Two spin-½ fermions on a ring with a lattice of six wells

Two spin-½ fermions (ħ = m = 1) move in the continuum on a ring of circumference 12, with −6 ≤ x ≤ 6, in the potential v(x) = −0.5 cos(πx). They have the Rydberg-dressed repulsion w(r) = 0.5/[1 + (r/2)⁶] along the chord r = (12/π)|sin(πΔx/12)|. E is the lowest singlet without flux. What does a flux Φ of half a quantum do?

Bounds, including those on w and one-particle levels, are rounded outwards (lower ones down, upper ones up). Tabulated gaps come from the printed numbers.

The lowest one-particle levels are:
Φ | orbital | free wavenumber | energy to first order in v | certified at least
0 | 1 | 0 | 0 + 0 | −0.0253
0 | 2, 3 | ±(1/6)π | 0.1371 + 0 ± 0 | 0.1087, 0.1087
½ | 1, 2 | ±(1/12)π | 0.0343 + 0 ± 0 | 0.0083, 0.0083
Dropping w gives E ≥ −2 × 0.0253 = −0.0506, and w ≥ w(12/π) ≥ 0.010 raises that to −0.0406.

A preliminary trial state gives E ≤ 0.06. Bazley's inequality w ≥ P[P(w + c)⁻¹P]⁻¹P − c holds for any projection P and shift c > 0. If P keeps the orbital products with energy under the cutoff 0.06 + c, all others stay at or above 0.06, and a finite matrix gives the bound. For the orbitals (1,1) alone, ⟨w⟩ ≈ 0.190 would become 1/14.64 − 0.02 ≈ 0.048 at c = 0.02. The cutoff 0.08 keeps one singlet and gives −0.003.

Rayleigh–Ritz gives upper bounds, and gaps are relative to w's effect, 0.103.
c | cutoff | states | lower | upper | gap | time
0.02 | 0.08 | 1 | −0.01 | 0.14 | 146% | 30 ms
0.15 | 0.21 | 3 | 0.047 | 0.140 | 90% | 30 ms
0.7 | 0.76 | 12 | 0.05215 | 0.05284 | 0.67% | 30 ms
3 | 3.06 | 38 | 0.052576 | 0.052648 | 0.070% | 30 ms
10 | 10.06 | 121 | 0.0525988 | 0.0526001 | 0.0013% | 40 ms
At the fixed cutoff 3.06, c = 0.15 gives 0.051973, c = 1.5 gives 0.052514, c = 3 gives 0.052576 and c = 3.3 gives only the omitted states' 3.06 − 3.3 = −0.24. Altogether 0.0525988 ≤ E ≤ 0.0526001. Even without w, the enclosures of the orbital energies would leave a gap of 4.9×10⁻⁷.

The same method encloses the other states.
state | bound without w | main orbitals and weight | lower | upper | minus E
lowest triplet at Φ = 0 | 0.0834 | degenerate | 0.1302458 | 0.1302469 | [0.0776457, 0.0776481]
lowest singlet at Φ = ½ | 0.0166 | degenerate | 0.1195168 | 0.1195182 | [0.0669167, 0.0669194]
lowest triplet at Φ = ½ | 0.0166 | degenerate | 0.0634217 | 0.0634228 | [0.0108216, 0.0108240]
The flux raises the ground state by between 0.0108216 and 0.0108240. The ground state is a singlet at Φ = 0 and a triplet at Φ = ½.

Other repulsions give:
w | ground state at Φ = 0 | at Φ = ½ | shift
0.05/[1 + (r/2)⁶] | singlet [−0.03274, −0.03273] | triplet [0.02233, 0.02234] | [0.05506, 0.05508]
0.125/[1 + (r/2)⁶] | singlet [−0.01063, −0.01062] | triplet [0.03031, 0.03032] | [0.04093, 0.04095]
0.25/[1 + (r/2)⁶] | singlet [0.01703, 0.01704] | triplet [0.04244, 0.04245] | [0.02540, 0.02542]
0.75/[1 + (r/2)⁶] | singlet [0.07612, 0.07613] | triplet [0.08133, 0.08134] | [0.00520, 0.00522]